Bounds on the magnetization of the extended Hubbard model on a chain with four-rings and four sites per cell at n = 3/4

Spin-½ electrons move on an infinite one-dimensional lattice with sites A, B, C and D in each cell. Each cell's bonds, with the far end's cell offset in brackets, are of four types:
  α: A–C, B–C
  β: C–D
  γ: A–B(1)
  δ: C–C(1)
Coordination numbers are 2 for A and B, 5 for C, and 1 for D.

  H = Σ_bonds [−t T_ij + V n_i n_j] + Σ_sites U d_i,

with T_ij = Σ_σ (c†_iσ c_jσ + h.c.), n_i = n_i↑ + n_i↓ and d_i = n_i↑ n_i↓. Here t = 1, V = 1 and U = 3. There are n = 3/4 electrons per site, or 3 per cell. Let m be twice the total Sᶻ per site, and e(m) the lowest energy per site at that m. How large can m be in a ground state, with and without a field term −b m?

Bounds are rounded outwards (lower ones down, upper ones up), and the lines' intercepts down. Percentages come from the printed numbers, and the percentage of saturation is rounded up.

Lower bounds come from Anderson's argument. In a symmetry-averaged state equivalent terms have equal means, so one cell of H − μ Σ n_i − 2bSᶻ has the same mean as any cluster operator h with the same total coefficient for each type of term. That mean is at least the lowest level of h over all particle numbers, or the sum of these if several clusters share h. The equivalent sites are A ~ B. The coefficients are optimized on the sites A0 C0 B1 C1 (I) and A0 B0 C0 D0 (II), and then on A0 C0 A1 B1 C1 D1 C2, there with T_ij and S_i·S_j allowed on further pairs (S_i the spin at i), in 6 s a point. Sites are named by position, so B1 is site B of cell 1. Upper bounds are from matrix-product states of bond dimension up to 56. The gap between the two is given relative to the energy 1.1300 that the lowest trial state gains over uncorrelated sites, filled at random so as to minimize just the on-site terms. These have energy 0.7031.

At m = 1/12, with sites numbered from 1 as listed, the coefficients on four sites, at μ = 1.75 and b = 0.06, round to
  h on I = −1.55(T_12 + T_34)/2 − T_13 − T_24 + 5.79(d_1 + d_3)/2 + 2.03(d_2 + d_4)/2 + 1.41(n_1 n_2 + n_3 n_4)/2 + n_1 n_3 + n_2 n_4 − 3.07(n_1 + n_3)/2 − 1.27(n_2 + n_4)/2 − 0.22(Sᶻ_1 + Sᶻ_3)/2 + 0.18(Sᶻ_2 + Sᶻ_4)/2.
  h on II = −0.45(T_13 + T_23)/2 − T_34 + 0.21(d_1 + d_2)/2 + 0.97 d_3 + 3 d_4 + 0.59(n_1 n_3 + n_2 n_3)/2 + n_3 n_4 − 0.43(n_1 + n_2)/2 − 0.48 n_3 − 1.75 n_4 − 0.02(Sᶻ_1 + Sᶻ_2)/2 − 0.3 Sᶻ_3 − 0.12 Sᶻ_4.
With 0, 1, 2, … electrons the lowest levels are about 0.00, −3.01, −5.004, −5.003, −4.26, −1.81, 1.37, 6.55, 12.78 on I; 0.00, −2.39, −2.991, −2.996, −3.002, −3.002, −2.62, 0.61, 5.22 on II. The proved minima give e ≥ [−5.0043 − 3.0021 + 1.75 × 3 + 0.06 × 1/3]/4 = −0.6841. A separate certificate, not shown, has less rounded coefficients, and its own minima over all particle numbers give −0.6822.

At m = 7/12, the coefficients on four sites, at μ = 1.21 and b = 1.13, round to
  h on I = −1.57(T_12 + T_34)/2 − T_13 − T_24 + 5.79(d_1 + d_3)/2 + 1.49(d_2 + d_4)/2 + 1.62(n_1 n_2 + n_3 n_4)/2 + n_1 n_3 + n_2 n_4 − 2.38(n_1 + n_3)/2 − 0.02(n_2 + n_4)/2 − 3.95(Sᶻ_1 + Sᶻ_3)/2 − 1.56(Sᶻ_2 + Sᶻ_4)/2.
  h on II = −0.43(T_13 + T_23)/2 − T_34 + 0.21(d_1 + d_2)/2 + 1.51 d_3 + 3 d_4 + 0.38(n_1 n_3 + n_2 n_3)/2 + n_3 n_4 − 0.04(n_1 + n_2)/2 − 1.19 n_3 − 1.21 n_4 − 0.57(Sᶻ_1 + Sᶻ_2)/2 − 0.7 Sᶻ_3 − 2.26 Sᶻ_4.
The levels are about 0.00, −3.47, −4.246, −4.245, −3.44, −0.03, 4.27, 9.32, 16.96 on I; 0.00, −3.03, −3.333, −3.373, −3.366, −3.02, −2.26, −0.07, 5.36 on II. The proved minima give e ≥ [−4.2456 − 3.3734 + 1.21 × 3 + 1.13 × 7/3]/4 ≥ −0.3381. A separate certificate with less rounded coefficients gives −0.3375.

The table's other lower bounds, including all those on 7 sites, come from separate certificates that are not shown. Unless stated otherwise, what follows uses the better lower bound in each row. Full polarization is m = 3/4. Each certificate holds at every m, as a line of slope b below e(m).
m | lower bound, 4 sites | lower bound, 7 sites | upper bound | gap | the better bound's line
0 | −0.6844 | −0.4532 | −0.4268 | 2.3% | −0.4532
1/12 | −0.6822 | −0.4532 | −0.4268 | 2.3% | −0.4532
1/4 | −0.6523 | −0.4514 | −0.4269 | 2.2% | −0.4719 + 0.082m
5/12 | −0.5239 | −0.3923 | −0.3272 | 5.8% | −0.6211 + 0.549m
1/2 | −0.4318 | −0.3378 | −0.2723 | 5.8% | −0.7313 + 0.787m
7/12 | −0.3375 | −0.2546 | −0.2081 | 4.1% | −0.8905 + 1.09m
3/4 | −0.1476 | −0.0682 | −0.0500 | 1.6% | –
At full polarization any large enough b will do, so no line is listed.

Without a field, no line may lie above a trial energy at the ground state's m. Here the state with m = 1/4 reaches −0.4269, so m ≤ (−0.4269 + 0.6211)/0.549 ≤ 0.36. That is 48% of saturation at most. By convexity and spin reversal e(0) is the minimum, so full polarization costs at least −0.0682 + 0.4269 = 0.3587 and at most −0.0500 + 0.4532 = 0.4032 per site. To beat the state with m = 7/12, saturation needs b ≥ (−0.0682 + 0.2081)/(1/6) ≥ 0.839.

In a field, m minimizes e − bm. A line a + sm and a trial value Φ of e − bm then require a + (s − b)m ≤ Φ.
  At b = 0.2 the state with m = 1/4 reaches −0.4769, so m ≥ (−0.4769 + 0.4532)/(0 − 0.2) ≥ 0.11 and m ≤ (−0.4769 + 0.6211)/(0.549 − 0.2) ≤ 0.42.
  At b = 0.4 the state with m = 1/4 reaches −0.5269, so m ≥ (−0.5269 + 0.4532)/(0 − 0.4) ≥ 0.18 and m ≤ (−0.5269 + 0.8905)/(1.09 − 0.4) ≤ 0.53.
  At b = 0.7 the state with m = 1/2 reaches −0.6223, so m ≥ (−0.6223 + 0.4719)/(0.082 − 0.7) ≥ 0.24 and m ≤ (−0.6223 + 0.8905)/(1.09 − 0.7) ≤ 0.69.
  At b = 0.9 the state with m = 7/12 reaches −0.7331, so m ≥ (−0.7331 + 0.4719)/(0.082 − 0.9) ≥ 0.31.

Convexity also brackets the field that holds a given m between chords (lower limits under 0.01 are left out):
  m = 1/12: b ≤ (−0.4269 + 0.4532)/(1/6) ≤ 0.16
  m = 1/4: b ≤ (−0.2723 + 0.4514)/0.25 ≤ 0.72
  m = 5/12: b ≥ (−0.3923 + 0.4269)/(1/6) ≥ 0.20 and b ≤ (−0.0500 + 0.3923)/(1/3) ≤ 1.03
  m = 1/2: b ≥ (−0.3378 + 0.4269)/0.25 ≥ 0.35 and b ≤ (−0.0500 + 0.3378)/0.25 ≤ 1.16
  m = 7/12: b ≥ (−0.2546 + 0.4269)/(1/3) ≥ 0.51 and b ≤ (−0.0500 + 0.2546)/(1/6) ≤ 1.23